The magnetization curve of the spin-(2, ½) XXZ chain with single-ion anisotropy

Each cell n ∈ ℤ has spins aₙ and bₙ of lengths 2 and ½ (ħ = 1), and

H = H₀ − h Sᶻ_total, with H₀ = Σₙ [aˣₙbˣₙ + aʸₙbʸₙ + bˣₙaˣₙ₊₁ + bʸₙaʸₙ₊₁ + 3 (aᶻₙbᶻₙ + bᶻₙaᶻₙ₊₁) + 0.25 (aᶻₙ)²].

Bound M, the ground state's Sᶻ per cell, for h ≥ 0.

Bounds on energies, M and h are rounded outwards (lower ones down, upper ones up). Widths come from the printed bounds.

Let e(h) be the ground-state energy per cell. At h = 10, the translates of

K = aˣ₂bˣ₂ + aʸ₂bʸ₂ + bˣ₁aˣ₂ + bʸ₁aʸ₂ + 1.5 aᶻ₁bᶻ₁ + 1.5 aᶻ₂bᶻ₂ + 3 bᶻ₁aᶻ₂ + 0.5 (aᶻ₁)² − 0.25 (aᶻ₂)² − 0.75 aᶻ₁ − 9.25 aᶻ₂ − 6.75 bᶻ₁ − 3.25 bᶻ₂

add up to H. The lowest sectors of K begin at −19.389 for total Sᶻ = 1 (16 states), −20.195 for 2 (12), −20.3791 for 3 (8) and −20.353 for 4 (4). So e(10) ≥ −20.380.

Below, L ≤ e comes in the same way from clusters of up to seven spins, with optimized weights. These are separate certificates, which are not printed, and L(10) = −20.17678 improves on the bound from K. A matrix-product state with ⟨H₀⟩ ≤ ε and magnetization m (both rounded safely) gives e ≤ U = ε − hm, rounded up. Reversing all spins shows that M ≥ 0 for h > 0. A ground state at h is a trial state at h′, so (h′ − h)M ≤ U(h) − L(h′), and the best h′ on each side gives the last column. A cluster certificate proves M = 2.5 for h > 12.460.

h | ε | m | U | L | proved M
0 | −5.17675 | 1.5 | −5.17675 | −5.17678 | within ±1.51
1 | −5.17675 | 1.5 | −6.67675 | −6.67677 | 1.49997 to 1.50001
2 | −5.17675 | 1.5 | −8.17675 | −8.17677 | 1.49998 to 1.50001
3 | −5.17675 | 1.5 | −9.67675 | −9.67676 | 1.49999 to 1.50001
4 | −5.17675 | 1.5 | −11.17675 | −11.17676 | 1.49999 to 1.50001
5 | −5.17675 | 1.5 | −12.67675 | −12.67676 | 1.49999 to 1.50001
6 | −5.17675 | 1.5 | −14.17675 | −14.17676 | 1.49999 to 1.50001
7 | −5.17675 | 1.5 | −15.67675 | −15.67676 | 1.49999 to 1.50001
8 | −5.17675 | 1.5 | −17.17675 | −17.17676 | 1.49999 to 1.50002
9 | −5.17675 | 1.5 | −18.67675 | −18.67677 | 1.49999 to 1.50002
10 | −5.17675 | 1.5 | −20.17675 | −20.17678 | 1.49999 to 1.50004
11 | −5.17675 | 1.5 | −21.67675 | −21.67679 | 1.499 to 1.529
12 | −1.63 | 1.7974 | −23.1988 | −23.2055 | 1.52 to 2.31
13 | 7 | 2.5 | −25.5 | −25.5 | 2.5

The trial energy −5.17675 − 1.5h exceeds L(0) by at most 0.00003 and L(11) by at most 0.00004, so 1.5 − 0.00003/h ≤ M ≤ 1.5 + 0.00004/(11 − h) in between. For 2.75 ≤ h ≤ 8.25, this keeps M within 1.49998 to 1.50002, where 3/2 is 3/5 of saturation. The trial state at h = 0 has, averaged over n, ⟨aᶻₙ⟩ = 1.984, ⟨bᶻₙ⟩ = −0.484, ⟨aˣₙbˣₙ + aʸₙbʸₙ⟩ = −0.176, ⟨bˣₙaˣₙ₊₁ + bʸₙaʸₙ₊₁⟩ = −0.176, ⟨aᶻₙbᶻₙ⟩ = −0.969, ⟨bᶻₙaᶻₙ₊₁⟩ = −0.969 and ⟨(aᶻₙ)²⟩ = 3.953.

At h = 6, the rows 1 and 10 give (−6.67677 + 14.17675)/5 ≤ M ≤ (−14.17675 + 20.17678)/4. That interval depends on the cluster (a run of sites in the order a₁, b₁, a₂, …) as follows. The row a₁…b₂ beats the −20.380 of K on the same cluster, because K has simple weights in place of the optimal ones.

best of up to three clusters of each length, by the sum of both L | L(1) | L(10) | M(6) | width, as a part of saturation | time
b₁a₂b₂ | −6.856 | −20.196 | 1.464 to 1.505 | 1.6% | 0.04 s
a₁…b₂ | −6.6787 | −20.1787 | 1.49961 to 1.50049 | 0.035% | 0.1 s
b₁…b₃ | −6.67687 | −20.17682 | 1.49997 to 1.50002 | 0.0020% | 0.1 s
a₁…b₃ | −6.6768 | −20.17682 | 1.49999 to 1.50002 | 0.0012% | 1 s
first table (up to 7 spins) | −6.67677 | −20.17678 | 1.49999 to 1.50001 | 0.00080% | 2 s

The rounded table can't prove an exactly flat plateau, but it limits how wide one can be. A state of magnetization M has ⟨H₀⟩ ≥ L + hM for every row of the first table. To be a ground state it must lie at or below every trial energy, which is possible only between the fields listed here for chosen values of M.

M | ⟨H₀⟩ ≥ | lowest h | highest h
1/2 | −5.17678 | 0 | (−5.17675 + 5.17678)/(1.5 − 0.5) ≤ 0.01
3/2 | −5.17676 | 0 | (−1.63 + 5.17676)/(1.7974 − 1.5) ≤ 11.93